Lower bounds from spin-reflection positivity for a C₁₂H₁₀ hydrocarbon with one square and one hexagon in the Hubbard model

The molecule is C₁₂H₁₀, with the SMILES C=C1C=C2C1=CC(=C)C(=C)C2=C. Its 12 carbons, numbered in that order, have one π orbital each, and the 13 bonds are 1–2–…–8, 9–10, 11–12, 2–5, 4–11, 7–9 and 9–11. The Hamiltonian is H = −t Σ hᵢⱼ + U Σ nᵢ↑nᵢ↓, where hᵢⱼ = Σσ (c†ᵢσ cⱼσ + h.c.) hops along a bond. Here t = 1 and U = 4, so energies are in units of t.

E(M) is the lowest energy of this finite lattice model with 12 π electrons and Sᶻ = M, that is, with total spin at least M. We certify these energies and the spin gap.

Bounds are rounded outwards (lower ones down, upper ones up), unless marked ≈. Differences and percentages come from the printed numbers, and errors marked < are rounded up.

Atoms 1, 3, 5, 7, 10 and 11 form one sublattice, against six in the other, and we start from half the difference, M = 0. Exchange particles and holes for the down spins, with a sign on one sublattice. A state becomes a 924×924 matrix W, indexed by the occupations a of six up electrons and b of six down holes. H acts as L(W) = TW + WT + D∘W, where T is the spinless hopping, ∘ multiplies entries, and D(a, b) = 24 − 4a·b. The cross term is minus a Gram matrix.

Replacing a Hermitian W by |W| can't raise that term and changes no other, so some lowest state has W₀ ⪰ 0 (Lieb). If W ≻ 0 and L(W) ⪰ eW, then E(0) tr(W₀W) = tr(W₀L(W)) ≥ e tr(W₀W). This matrix form of Barta's bound needs only 924×924 factorizations for 853,776 amplitudes. The Hückel levels are ±2.502, ±1.892, ±1.450, ±0.840, ±0.450 and ±0.386. W = 1 has L(W) = 2T, so the lowest six give e ≈ 2×(−7.520) = −15.040. The best determinant found gives −5.83887 and a converged Lanczos vector −7.00401. Errors below are measured from the latter, as shares of the correlation energy between the two, 1.16514.

The matrix exp(−βT) is a projected spin-density-wave state, and multiplying its entries by exp(−gD), a Gutzwiller factor, keeps it positive. With tr W² = 1 and δ = 10⁻⁷ added to the diagonal, the largest e and the Rayleigh quotient bracket E(0) (a dash is below −100):

β | g = 0 | g = 0.05 | g = 0.1 | g = 0.2 | g = 0.3
0.3 | [−9.1, −5.3] | [−9.9, −4.9] | [−10.5, −4.3] | [−11.7, −3.2] | [−12.7, −2.2]
0.5 | [−24, −6.12] | [−8.4, −6.08] | [−8.8, −5.7] | [−10.3, −4.6] | [−11.5, −3.4]
0.7 | [−72, −5.9] | [−19, −6.37] | [−7.86, −6.39] | [−9.3, −5.5] | [−10.7, −4.3]
1.5 | [–, −4.4] | [−53, −5.7] | [−21, −6.46] | [−9.4, −6.66] | [−9.5, −5.7]
3 | [–, −3.4] | [−71, −4.8] | [−33, −5.9] | [−16.8, −6.59] | [−13.4, −5.9]
10 | [–, −3.0] | [–, −4.5] | [–, −5.6] | [−70, −6.42] | [−64, −5.9]

The best lower bound here, at β = 0.7 and g = 0.1, errs by 73%, and the best upper bound, at β = 1.5 and g = 0.2, by 30%. Lanczos vectors grown from W = 1 needn't be positive, so δ is tuned for their lower bounds.

steps | least eigenvalue of W | δ | E(0) ≥ | error | E(0) ≤ | error
4 | −0.02 | 0.1 | −10.59 | 308% | −5.907 | 94%
8 | −0.005 | 0.03 | −8.63 | 140% | −6.747 | 22%
12 | −0.003 | 0.03 | −10.29 | 282% | −6.958 | 3.9%
16 | −8×10⁻⁴ | 0.01 | −9.89 | 248% | −6.9986 | 0.46%
24 | −10⁻⁵ | 3×10⁻⁴ | −7.42 | 36% | −7.00393 | 0.0069%
32 | 9×10⁻⁶ | 3×10⁻⁵ | −7.041 | 3.2% | −7.00401 | <0.0009%

After 101 Lanczos steps, W's eigenvalues begin 0.611, 0.379, 0.258, 0.242 and 0.204. With δ = 10⁻⁹ it proves −7.00402 ≤ E(0) ≤ −7.00401, in 13 s. Other sectors go the same way.

M | size of W | free electrons | E(M) ≥ | E(M) ≤ | E(M) − E(M − 1)
0 | 924 | −15.040 | −7.0041 | −7.0040 | –
1 | 792 | −14.268 | −6.7177 | −6.7176 | [0.2863, 0.2865]
2 | 495 | −13.368 | −6.3027 | −6.3026 | [0.4149, 0.4151]
3 | 220 | −11.688 | −5.5491 | −5.5490 | [0.7535, 0.7537]
4 | 66 | −8.788 | −4.1779 | −4.1777 | [1.3711, 1.3714]
5 | 12 | −5.004 | −2.3097 | −2.3096 | [1.8680, 1.8683]
6 | 1 | 0.000 | 0.0000 | 0.0000 | [2.3096, 2.3097]

So the ground state is a singlet, and the lowest state of higher spin is 0.2863 to 0.2865 above it, against 0.772 for free electrons.